Borromean windows of AAABB and its parts, in exponential wells

Particles move in the three-dimensional continuum at zero total momentum, with H = Σkᵢpᵢ² + gΣxᵢⱼ v(rᵢⱼ), p = −i∇ and v(r) = −exp(−r). Here k = ħ²/2m is 1 for A and 1/2 for B, and x is 0 for AA, 1 for AB and 0.33 for BB. Like particles are bosons. For AAB, ABB, AAAB, AABB and AAABB, numbered as written, bound the critical g above which H has negative spectrum. Which can be bound while none of their parts is?

Bounds are rounded outwards (lower ones down, upper ones up), which can only narrow a proved window. The table's ratios come from the printed bounds, and are also rounded outwards.

Counting nodes at zero energy shows that p² + gv first binds at g₀ ∈ [1.4457, 1.4458]. So a pair binds at g₀(kᵢ + kⱼ)/x, which is in [2.168, 2.169] for AB and [4.380, 4.382] for BB.
If the kinetic energy T is at least Σaᵢⱼpᵢⱼ², with each pᵢⱼ conjugate to rᵢⱼ, then H ≥ 0 for g ≤ g₀ min(a/x). The naive shares (kᵢ + kⱼ)/(number of bodies − 1) drop each pair's overall motion, and Hall and Post's (kᵢ + kⱼ)(mᵢ + mⱼ)/Σm do not. Better still, take a simplex with squared edges Dᵢⱼ, put (Dⱼₗ − Dᵢₗ)/2Dᵢⱼ of each spectator's pₗ into pᵢⱼ, match T whenever pᵢ = −pⱼ and the rest vanish, and tune D until a is nearly proportional to x. Shares and their equations are exact rationals, used unrounded, and decimals of a/x are rounded down. In the other direction, a trial state has negative energy above g = ⟨T⟩/⟨−Σxv⟩.

AAB. For AB, the naive a/x = 3/4 gives 1.084, and Hall and Post's 9/8 gives 1.626. Edges D₁₂ = 43 and D₁₃ = 26 give p₁₂ = (p₁ − p₂)/2 and p₁₃ = (p₁ − p₃)/2 − (17/52)p₂. Matching needs
a₁₂ + 1.3676 a₁₃ ≈ 2
(1/4) a₁₂ + 1.0300 a₁₃ ≈ 1.5
so T ≈ 0.01236 p₁₂² + 1.453 (p₁₃² + p₂₃²). Now a/x ≥ 1.453, and nothing binds up to 2.100. A Gaussian with ⟨r²⟩ ≈ (25.0, 15.1) has ⟨T⟩ ≤ 0.4353 and ⟨Σxv⟩ ≤ −0.1366, so its energy is negative from g = 3.187.

ABB. For AB and BB, the naive a/x = (3/4, 50/33) gives 1.084, and Hall and Post's (9/10, 80/33) gives 1.301. Edges D₁₂ = 23 and D₂₃ = 24 give p₁₂ = (p₁ − p₂)/2 + (1/46)p₃ and p₂₃ = (p₂ − p₃)/2. Matching needs
1.2287 a₁₂ + (1/4) a₂₃ ≈ 1.5
0.5444 a₁₂ + a₂₃ ≈ 1
so T ≈ 1.144 (p₁₂² + p₁₃²) + 0.3772 p₂₃². Now a/x ≥ (1.144, 1.142), and nothing binds up to 1.650. A Gaussian with ⟨r²⟩ ≈ (15.0, 15.6) has ⟨T⟩ ≤ 0.3980 and ⟨Σxv⟩ ≤ −0.1592, so its energy is negative from g = 2.500.

AAAB. For AB, the naive a/x = 1/2 gives 0.722, and Hall and Post's 9/10 gives 1.301. Edges D₁₂ = 67 and D₁₄ = 40 give p₁₂ = (p₁ − p₂)/2 and p₁₄ = (p₁ − p₄)/2 − (27/80)(p₂ + p₃). Matching needs
(3/2) a₁₂ + 1.4028 a₁₄ ≈ 2
(1/2) a₁₂ + 1.0528 a₁₄ ≈ 1.5
so T ≈ 0.001602 (p₁₂² + p₁₃² + p₂₃²) + 1.424 (p₁₄² + p₂₄² + p₃₄²). Now a/x ≥ 1.423, and nothing binds up to 2.057. A Gaussian with ⟨r²⟩ ≈ (25.2, 15.1) has ⟨T⟩ ≤ 0.6385 and ⟨Σxv⟩ ≤ −0.2050, so its energy is negative from g = 3.115.

AABB. For AB and BB, the naive a/x = (1/2, 1.010) gives 0.722, and Hall and Post's (3/4, 2.020) gives 1.084. Edges D₁₂ = 91, D₁₃ = 64 and D₃₄ = 53 give p₁₂ = (p₁ − p₂)/2, p₁₃ = (p₁ − p₃)/2 − (27/128)p₂ − (11/128)p₄ and p₃₄ = (p₃ − p₄)/2. Matching needs
a₁₂ + 2.0217 a₁₃ ≈ 2
(1/4) a₁₂ + 1.4425 a₁₃ + (1/4) a₃₄ ≈ 1.5
0.6858 a₁₃ + a₃₄ ≈ 1
so T ≈ 0.01953 p₁₂² + 0.9796 (p₁₃² + p₁₄² + p₂₃² + p₂₄²) + 0.3282 p₃₄². Now a/x ≥ (48/49, 0.9945), and nothing binds up to 1.416. A Gaussian with ⟨r²⟩ ≈ (21.8, 15.3, 12.8) has ⟨T⟩ ≤ 0.6355 and ⟨Σxv⟩ ≤ −0.2953, so its energy is negative from g = 2.153.

AAABB. For AB and BB, the naive a/x = (3/8, 25/33) gives 0.542, and Hall and Post's (9/14, 1.731) gives 0.929. Edges D₁₂ = 83, D₁₄ = 56 and D₄₅ = 40 give p₁₂ = (p₁ − p₂)/2, p₁₄ = (p₁ − p₄)/2 − (27/112)(p₂ + p₃) − (1/7)p₅ and p₄₅ = (p₄ − p₅)/2. Matching needs
(3/2) a₁₂ + 2.1967 a₁₄ ≈ 2
(1/2) a₁₂ + 1.5666 a₁₄ + (1/4) a₄₅ ≈ 1.5
(75/98) a₁₄ + a₄₅ = 1
so T ≈ 0.004876 (p₁₂² + p₁₃² + p₂₃²) + 0.9071 (p₁₄² + p₁₅² + p₂₄² + p₂₅² + p₃₄² + p₃₅²) + 0.3058 p₄₅². Now a/x ≥ (0.9071, 0.9266), and nothing binds up to 1.311. A Gaussian with ⟨r²⟩ ≈ (22.8, 15.4, 11.2) has ⟨T⟩ ≤ 0.8576 and ⟨Σxv⟩ ≤ −0.4308, so its energy is negative from g = 1.991.

Sums of correlated Gaussians (their number and time in brackets) give upper bounds. A cluster also has negative spectrum once any part of it does, which gives the better upper bound 2.169 for AAB (from AB). The last column is the critical g relative to the g at which one of the cluster's pairs first binds, so it is at most 1.
cluster | critical g ≥ | ≤, small basis | ≤, large basis | ratio
AAB | 2.100 | 2.174 (8, 0.2 s) | 2.171 (32, 1.3 s) | [0.968, 1.000]
ABB | 1.650 | 1.967 (8, 0.1 s) | 1.953 (32, 1.7 s) | [0.760, 0.901]
AAAB | 2.057 | 2.211 (6, 0.2 s) | 2.168 (28, 3.1 s) | [0.948, 1.000]
AABB | 1.416 | 1.763 (10, 0.6 s) | 1.754 (48, 11 s) | [0.652, 0.810]
AAABB | 1.311 | 1.660 (6, 0.9 s) | 1.646 (28, 21 s) | [0.604, 0.760]
For AAB no window below the pair's 2.168 is proved. ABB is bound with no bound part for 1.953 < g ≤ 2.168. For AAAB no window below the pair's 2.168 is proved. AABB has negative spectrum before any pair does, but ABB is only excluded up to 1.650, so which of them binds first is undecided. AAABB has negative spectrum before any pair does, but AABB is only excluded up to 1.416, so which of them binds first is undecided.